Delsarte–Yudin and Cohn–Woo three-point bounds for 56 particles on the sphere S⁵ with the softened repulsion 1/(r² + 0.3)²

N = 56 classical particles lie on the unit sphere in ℝ⁶, and r is the chord between two. The energy E sums 1/(r² + 0.3)² over all 1540 pairs, and E₀ is its minimum.

Bounds are rounded outwards (lower ones down, upper ones up). The percentages that pairs and triples leave or close come from the printed bounds.

With t = x·y = 1 − r²/2, a pair has f(t) = 1/(2.3 − 2t)². The zonal polynomials of S⁵ are P₁ = t, P₂ = (6t² − 1)/5, P₃ = (8t³ − 3t)/5, P₄ = (80t⁴ − 48t² + 3)/35, P₅ = (24t⁵ − 20t³ + 3t)/7, P₆ = (112t⁶ − 120t⁴ + 30t² − 1)/21, … By the addition theorem, each structure factor S_k = 1 + (1/28) Σ_pairs P_k(t) is a sum of squares. For h = Σ c_k P_k,
E = 1568 c₀ − 28 h(1) + Σ_pairs (f − h) + 28 Σ_(k≥1) c_k S_k,
so E₀ ≥ 1568 c₀ − 28 h(1) if h ≤ f and c₁, c₂, … ≥ 0.

Where should h touch f? The uniform moments are ⟨t^j⟩ = 0, 1/6, 0, 1/16, 0, 1/32, … If S₁ to S_m vanished, a particle's 55 partners would have Σ t^j = 56⟨t^j⟩ − 1 = −1, 25/3, −1, 5/2, −1, 3/4, … up to j = m. Rule m, the Gauss or Radau quadrature for these sums, puts w partners at each root t of a polynomial. As f's derivatives are nonnegative, its Hermite interpolant there is an h ≤ f. Each has c_k ≥ 0, and proves E₀ ≥ 28 Σ w f. The last column is the rule's own 1 + Σ w P_(m+1)(t), which no real configuration can make negative. All entries are calculated from the unrounded t and w.
m | polynomial | t (w) | f(t) | lower bound | S_(m+1)
1 | 55t + 1 | −0.018 (55) | 0.1832 | 282 | −10
2 | (t + 1)(81t − 11) | −1 (7.46), 0.136 (47.54) | 0.05408, 0.2430 | 334.8 | −10
3 | 147t² + 15t − 22 | −0.441 (25.19), 0.339 (29.81) | 0.09874, 0.3803 | 387.0 | −2.6
4 | (t + 1)(88t² − 7t − 11) | −1 (1.61), −0.316 (28.82), 0.396 (24.57) | 0.05408, 0.1163, 0.4392 | 398.46 | −1.6
5 | 232t³ + 120t² − 57t − 15 | −0.732 (6.1), −0.209 (27.28), 0.423 (21.62) | 0.07057, 0.1355, 0.4736 | 402.22 | 1.7
At m = 6, the rule has a root outside (−1, 1). Rule 5 has S₇ = 3.1, S₈ = 0.18, S₉ = −0.35, S₁₀ = 1.5, S₁₁ = 1.3. Imposing S_k ≥ 0 up to k = 20 gives 402.41.

For an explicit h of degree 5, round the nodes to −0.7, −0.7, −0.2, −0.2, 0.4, 0.4 (doubled where h is tangent). Calculated unrounded and shown to 5 decimals, f's divided differences are
order 0: 0.07305, 0.07305, 0.13717, 0.13717, 0.44444, 0.44444
order 1: 0.07897, 0.12826, 0.20322, 0.51212, 1.18519
order 2: 0.09858, 0.14993, 0.51483, 1.12178
order 3: 0.10271, 0.33172, 1.01159
order 4: 0.2082, 0.61806
order 5: 0.3726
h = 0.07305 + 0.07897(t + 0.7) + 0.09858(t + 0.7)² + 0.10271(t + 0.7)²(t + 0.2) + 0.2082(t + 0.7)²(t + 0.2)² + 0.3726(t + 0.7)²(t + 0.2)²(t − 0.4)
= 0.18785 + 0.31827t + 0.42128t² + 0.61533t³ + 0.72984t⁴ + 0.3726t⁵
= 0.30368 + 0.61888 P₁ + 0.71599 P₂ + 0.57864 P₃ + 0.3193 P₄ + 0.10868 P₅.
Here f − h = (t + 0.7)²(t + 0.2)²(t − 0.4)² f⁽⁶⁾(ξ)/720 ≥ 0, h(1) = 2.64517 and E₀ ≥ 402.1.

Could real particles follow rule 5? Call its shells A, B, C. The polynomials ℓ_a = Σ ℓ_ak P_k that are 1 on shell a and 0 on the others are 0.1295 − 0.3552 P₁ + 1.377 P₂, 0.4333 − 0.9328 P₁ − 2.5179 P₂, 0.4372 + 1.288 P₁ + 1.141 P₂. Sums of their products would be uniform averages, so a pair in shell c, at t, would carry 56 Σ ℓ_ak ℓ_bk P_k(t)/n_k − ℓ_a(1)δ_bc − ℓ_b(1)δ_ac triangles with the other sides a and b, where n_k = 1, 6, 20 counts harmonics. The table uses the unrounded t and ℓ, and takes each triangle on one of its sides.
ab on c | Gram determinant | count
AA on A | −1.393 | 0.128
AB on A | −0.339 | −0.409
AC on A | 0.203 | 5.381
BB on A | 0.313 | 12.437
BC on A | 0.37 | 15.253
CC on A | −0.157 | 0.985
BB on B | 0.851 | 12.23
BC on B | 0.771 | 11.27
CC on B | 0.523 | 6.938
CC on C | 0.614 | 11.585
The count is negative for AB on A. The count is positive, although a negative determinant forbids the triangle, for AA on A and CC on A.

For three distinct particles x, y, z let u = x·y, v = x·z, p = y·z − uv and q = (1 − u²)(1 − v²). The zonal polynomials of the azimuths about x become Q₀ = 1, Q₁ = p, Q₂ = (5p² − q)/4, Q₃ = (7p³ − 3pq)/4, Q₄ = (21p⁴ − 14p²q + q²)/8, Q₅ = (33p⁵ − 30p³q + 5pq²)/8, … Averaged over triples, M_k[i, j] = 54⟨u^i v^j Q_k⟩ + ⟨u^(i+j) (1 − u²)^k⟩ is positive semidefinite, by the same addition theorem, and the Gram determinant requires q ≥ p². A semidefinite program adds this up to total degree D, and interval arithmetic verifies its bound.
D | moments | nearest shells t (w) with w > 0.06, uncertified | lower bound | seconds
10 | 66 | −0.78 (4.1), −0.46 (6.3), −0.17 (23.3), 0.43 (21.2) | 402.51 | 1.3
12 | 101 | …, −0.53 (5.3), −0.19 (24.4), 0.18 (1.1), 0.43 (20.7), 0.6 (0.1) | 402.71 | 0.9
14 | 146 | …, −0.57 (5.5), −0.28 (11.5), −0.12 (14.4), 0.32 (2.8), 0.44 (18.5) | 402.90 | 9.7
16 | 203 | …, −0.41 (7.9), −0.19 (14.2), −0.06 (7.2), 0.4 (12.5), 0.46 (8.3) | 403.12 | 38

The best of 1000 numerical descents has, numerically, 8 kinds of site, with t from −1 to 0.566. Its verified energy gives 403.12 ≤ E₀ ≤ 404.34. Random positions average 521.8, so the correlation energy (the amount that the upper bound saves) is 117.5. Pairs alone leave 1.6% of the correlation energy. Triples close 5.2% of that at D = 10, 15.5% at D = 12, 25.4% at D = 14 and 36.8% at D = 16, leaving 1.0%.

At D = 14 the gain over pairs (uncertified) falls to 86% without M₀, 37% without M₁, 42% without M₂, 54% without M₃, 90% without M₄ and 94% without M₅. It stays above 95% without q ≥ p². These tests don't cover the other constraints. At D = 16, S₁ to S₉ are 0, 0.0011, 0, 0.0035, 0.036, 2.0, 2.3, 0.63, 0.17 in the relaxed optimum (where 0 means under 10⁻⁴) and 1.3×10⁻⁶, 0.0011, 0.0039, 0.026, 0.14, 2.0, 1.9, 0.84, 0.18 in the trial. On the trial, the certificate's slack comes from penalized triangles (32%), M₂ (16%), M₄ (16%), M₃ (15%), M₅ (8%), M₀ (6%) and smaller terms (7%).